Free energy of a lattice gas with plaquette interactions

Each site of the infinite square lattice is empty (0) or occupied (1). Every 2×2 block has Boltzmann weight 1 with no particle, just an adjacent pair or three particles; 2 with one particle; and is otherwise forbidden. Bound κ = lim Z^(1/N), where Z sums these weights on a rectangle of N sites with free boundaries. The free energy per site is −kT ln κ.

Bounds are rounded outwards (lower ones down, upper ones up). Gaps and percentages come from the printed numbers.

Let λₙ and μₙ be the growth factors of Z per row on an open strip and on a cylinder, with rows of n sites. Building Z column by column instead uses a matrix S that is symmetric, because the weights are mirror symmetric. Rayleigh's principle for S, with half of a strip as trial vector, gives κ^(n−m) ≥ λₙ/λₘ for odd m < n, and tr Sⁿ gives κⁿ ≤ μₙ for even n (Calkin–Wilf).

Each growth factor is the top eigenvalue of a transfer matrix T. Rows equivalent under spatial symmetry form one class. Entry (i, j) sums the weights of all rows of class j that can follow one of class i. Rows that are forbidden, or that nothing can follow, are left out.

Strip of 1, on 0, 1: T = [1 1; 1 1], so λ₁ = 2.
Strip of 2, on 00, 01, 11: T = [1 4 1; 2 1 1; 1 2 0] has the characteristic factor x³ − 2x² − 10x − 5, so λ₂ ≈ 4.4808.
Cylinder of 2, joined both ways round, on 00, 01, 11: T = [1 8 1; 4 1 1; 1 2 0] has the characteristic factor x³ − 2x² − 34x − 13, so μ₂ ≈ 7.0695.
Strip of 3, on 000, 001, 010, 011, 101, 111: T = [1 4 4 4 4 1; 2 5 0 2 2 1; 4 0 1 2 0 1; 2 2 1 1 0 0; 4 4 0 0 1 1; 1 2 1 0 1 0] maps (35, 27, 18, 14, 26, 12) to (387, 297, 198, 156, 286, 133), so 297/27 ≤ λ₃ ≤ 156/14. Numerically, λ₃ ≈ 11.033.
Cylinder of 3, on 000, 001, 011, 111: T = [1 12 12 1; 4 1 4 1; 4 4 0 0; 1 3 0 0] maps (51, 26, 24, 10) to (661, 336, 308, 129), so 308/24 ≤ μ₃ ≤ 661/51. Numerically, μ₃ ≈ 12.914.
Strip of 4, on 0000, 0001, 0010, 0011, 0101, 0110, 0111, 1001, 1011, 1111: T = [1 4 8 4 16 4 4 4 8 1; 2 5 8 6 4 0 2 2 6 1; 4 8 1 1 2 2 3 0 2 1; 2 6 1 0 2 2 1 4 0 0; 8 4 2 2 1 0 1 0 1 1; 4 0 4 4 0 0 0 0 0 0; 2 2 3 1 1 0 0 0 1 0; 4 4 0 8 0 0 0 1 4 1; 4 6 2 0 1 0 1 2 0 0; 1 2 2 0 2 0 0 1 0 0] maps (57, 41, 31, 23, 31, 17, 14, 27, 24, 11) to (1492, 1066, 807, 609, 808, 444, 367, 710, 635, 290), so 1066/41 ≤ λ₄ ≤ 609/23. Numerically, λ₄ ≈ 26.154.
Cylinder of 4, on 0000, 0001, 0011, 0101, 0111, 1111: T = [1 16 16 32 16 1; 4 17 4 4 8 1; 4 4 8 0 0 0; 16 8 0 1 2 1; 4 8 0 1 1 0; 1 4 0 2 0 0] maps (59, 30, 13, 35, 15, 7) to (2114, 1065, 460, 1256, 526, 249), so 526/15 ≤ μ₄ ≤ 1256/35. Numerically, μ₄ ≈ 35.648.
Cylinder of 6, on 000000, 000001, 000011, 000101, 000111, 001001, 001011, 001111, 010101, 010111, 011011, 011111, 111111: T = [1 24 24 96 24 48 192 24 128 96 48 24 1; 4 49 36 72 24 4 40 12 16 36 16 16 1; 4 36 24 16 8 16 48 8 0 0 0 0 0; 16 72 16 33 17 0 4 4 4 8 4 9 1; 4 24 8 17 8 16 4 0 4 4 4 1 0; 16 8 32 0 32 1 8 2 0 8 8 8 1; 16 20 24 2 2 2 12 6 0 0 0 0 0; 4 12 8 4 0 1 12 1 0 0 0 0 0; 64 48 0 12 12 0 0 0 1 3 0 3 1; 16 36 0 8 4 4 0 0 1 2 0 1 0; 16 32 0 8 8 8 0 0 0 0 0 0 0; 4 16 0 9 1 4 0 0 1 1 0 0 0; 1 6 0 6 0 3 0 0 2 0 0 0 0] maps (151, 74, 36, 59, 25, 29, 27, 12, 73, 30, 29, 13, 6) to (29853, 14640, 7132, 11619, 4984, 5811, 5382, 2381, 14432, 5914, 5688, 2563, 1182), so 5688/29 ≤ μ₆ ≤ 5811/29. Numerically, μ₆ ≈ 197.80.

Each eigenvalue lies between a Rayleigh quotient and the largest ratio (Tv)ᵢ/vᵢ of a positive vector (Collatz–Wielandt), and what follows uses those enclosures unrounded, or the exact values. The table skips some odd n, takes the best m, and gives the least gap so far in ln κ over the estimated entropy, Δ ≈ 0.43 per site.
n | m | κ ≥ | κ ≤ | gap/Δ | time
2 | 1 | 2.2403 | 2.6589 | 40% | <0.01 s
3 | 1 | 2.3487 | – | 29% | <0.01 s
4 | 3 | 2.3705 | 2.4435 | 7.1% | <0.01 s
5 | 3 | 2.3997 | – | 4.2% | <0.01 s
6 | 3 | 2.3969 | 2.4139 | 1.4% | <0.01 s
8 | 5 | 2.4024 | 2.4081 | 0.55% | <0.01 s
10 | 7 | 2.4045 | 2.4068 | 0.22% | 0.02 s
12 | 9 | 2.40551 | 2.40635 | 0.081% | 0.04 s
14 | 11 | 2.40590 | 2.40625 | 0.034% | 0.1 s
15 | 13 | 2.406111 | – | 0.013% | 0.1 s
16 | 13 | 2.406071 | 2.406212 | 0.0098% | 0.6 s

Parity matters here: λ₃/λ₂ = 2.462 exceeds κ and μ₃^(1/3) = 2.346 is below κ. In ln κ, the row n = 4 lies 3.5% of Δ below the best lower bound and 3.6% above the best upper one, whereas the naive λ₄^(1/4) = 2.261 lies 14% below the lower.

Altogether 2.406111 ≤ κ ≤ 2.406212, so 0.878011 ≤ ln κ ≤ 0.878054. Averaging each interaction independently, like Pauling, gives κ ≈ 2 × 17/16 = 2.1250, whose logarithm lies 29% of Δ below the lower bound.